Anticommutation bounds for Ising bonds with mixed axes in a field on a 16-site fragment of the triangular lattice

With Pauli matrices X, Y, Z on 16 sites, H is the sum of
XᵢXⱼ on i–j = 1–2, 3–5, 3–6, 8–10, 8–11, 9–12, 9–13, 15–16
ZᵢZⱼ on i–j = 1–3, 2–3, 4–5, 4–8, 5–6, 5–8, 6–7, 6–9, 7–9, 10–11, 11–12, 11–14, 12–13, 12–14, 14–15, 14–16
−Zᵢ on every site
Bound its lowest eigenvalue E₀.

Bounds, including those on the stars' eigenvalues, are rounded outwards (lower ones down, upper ones up). Percentages come from the printed bounds.

The 40 terms alone give E₀ ≥ −40×1 = −40. If strings P anticommute in pairs, (Σ cP)² = Σ c². Split H into such groups, and add up their minima:
  X₁X₂ − Z₁ ≥ −√2
  X₃X₅ + Z₄Z₅ ≥ −√2
  X₃X₆ + Z₆Z₇ ≥ −√2
  X₈X₁₀ − Z₁₀ ≥ −√2
  X₈X₁₁ + Z₁₁Z₁₄ ≥ −√2
  X₉X₁₂ + Z₁₂Z₁₄ ≥ −√2
  X₉X₁₃ − Z₁₃ ≥ −√2
  X₁₅X₁₆ + Z₁₄Z₁₅ ≥ −√2
  the 24 terms left, one by one, ≥ −24
So E₀ ≥ −8×√2 − 24×1 ≥ −35.314.

Halving some terms between two groups does better:
  0.5X₁X₂ − Z₁ ≥ −√1.25
  0.5X₁X₂ − Z₂ ≥ −√1.25
  0.5X₃X₅ + Z₄Z₅ ≥ −√1.25
  0.5X₃X₅ − Z₃ ≥ −√1.25
  0.5X₃X₆ + Z₅Z₆ ≥ −√1.25
  0.5X₃X₆ + Z₆Z₇ ≥ −√1.25
  0.5X₈X₁₀ + Z₄Z₈ ≥ −√1.25
  0.5X₈X₁₀ − Z₈ ≥ −√1.25
  0.5X₈X₁₁ + Z₅Z₈ ≥ −√1.25
  0.5X₈X₁₁ + Z₁₁Z₁₄ ≥ −√1.25
  0.5X₉X₁₂ + Z₆Z₉ ≥ −√1.25
  0.5X₉X₁₂ + Z₁₂Z₁₄ ≥ −√1.25
  0.5X₉X₁₃ + Z₁₂Z₁₃ ≥ −√1.25
  0.5X₉X₁₃ − Z₁₃ ≥ −√1.25
  0.5X₁₅X₁₆ + Z₁₄Z₁₅ ≥ −√1.25
  0.5X₁₅X₁₆ − Z₁₆ ≥ −√1.25
  the 16 terms left, one by one, ≥ −16
So E₀ ≥ −16×√1.25 − 16×1 ≥ −33.889.

Or split H into stars, each with the field on a site and half of each of its bonds. Their lowest eigenvalues are at least −1.582 for {1,2,10,13,15,16}, −2.237 for {3,8,9}, −2 for {4,7}, −2.55 for {5,6,11,12} and −3 for {14}, so E₀ ≥ −33.403.

From above, take a stabilizer state with Z₁ = Z₂ = Z₄ = Z₆ = Z₁₀ = Z₁₂ = Z₁₅ = Z₁₆ = +1 and X₈X₁₁ = X₉X₁₃ = Z₁Z₃ = Z₄Z₅ = Z₆Z₇ = Z₁₂Z₁₄ = −1. Then Z₂Z₃ = Z₁Z₃·Z₁·Z₂ = −1, Z₅Z₆ = Z₄Z₅·Z₄·Z₆ = −1, Z₁₄Z₁₅ = Z₁₂Z₁₄·Z₁₂·Z₁₅ = −1, Z₁₄Z₁₆ = Z₁₂Z₁₄·Z₁₂·Z₁₆ = −1, Z₃ = Z₁Z₃·Z₁ = −1 (frustrated), Z₅ = Z₄Z₅·Z₄ = −1 (frustrated), Z₇ = Z₆Z₇·Z₆ = −1 (frustrated) and Z₁₄ = Z₁₂Z₁₄·Z₁₂ = −1 (frustrated). The other 18 terms average 0, as each anticommutes with one of these (X₁X₂ with Z₁, X₃X₅ with Z₁Z₃, X₃X₆ with Z₆, X₈X₁₀ with Z₁₀, X₉X₁₂ with Z₁₂, X₁₅X₁₆ with Z₁₅, Z₄Z₈ with X₈X₁₁, Z₅Z₈ with X₈X₁₁, …). So E₀ ≤ −18×1 + 4×1 = −14.

A Lanczos vector on 65,536 states certifies E₀ ≤ −16.64302. Relative to that upper bound, the groups are 104% off, the stars 101% and the stabilizer state 16%. A moment bound minimizes ⟨H⟩ requiring only ⟨O†O⟩ ≥ 0, for O in the span of 1 and:
  the 48 single Paulis (76 moments after symmetry): E₀ ≥ −22.339, 34% off
  the 40 terms, knowing only which anticommute (Lovász): E₀ ≥ −33.085, 98.8% off
  the terms, with their true products (306 moments): E₀ ≥ −17.408, 4.6% off
  + all strings on a site or bond (862 moments, 0.6 s): E₀ ≥ −16.761, 0.71% off
  + products of touching terms (1328 moments, 2 s): E₀ ≥ −16.671, 0.17% off

Uncertified means of each type of term:
term | Lovász | last relaxation | a ground state
XX | −0.267 | −0.600 | −0.601
ZZ | −0.964 | −0.393 | −0.372
Z | 0.971 | 0.348 | 0.368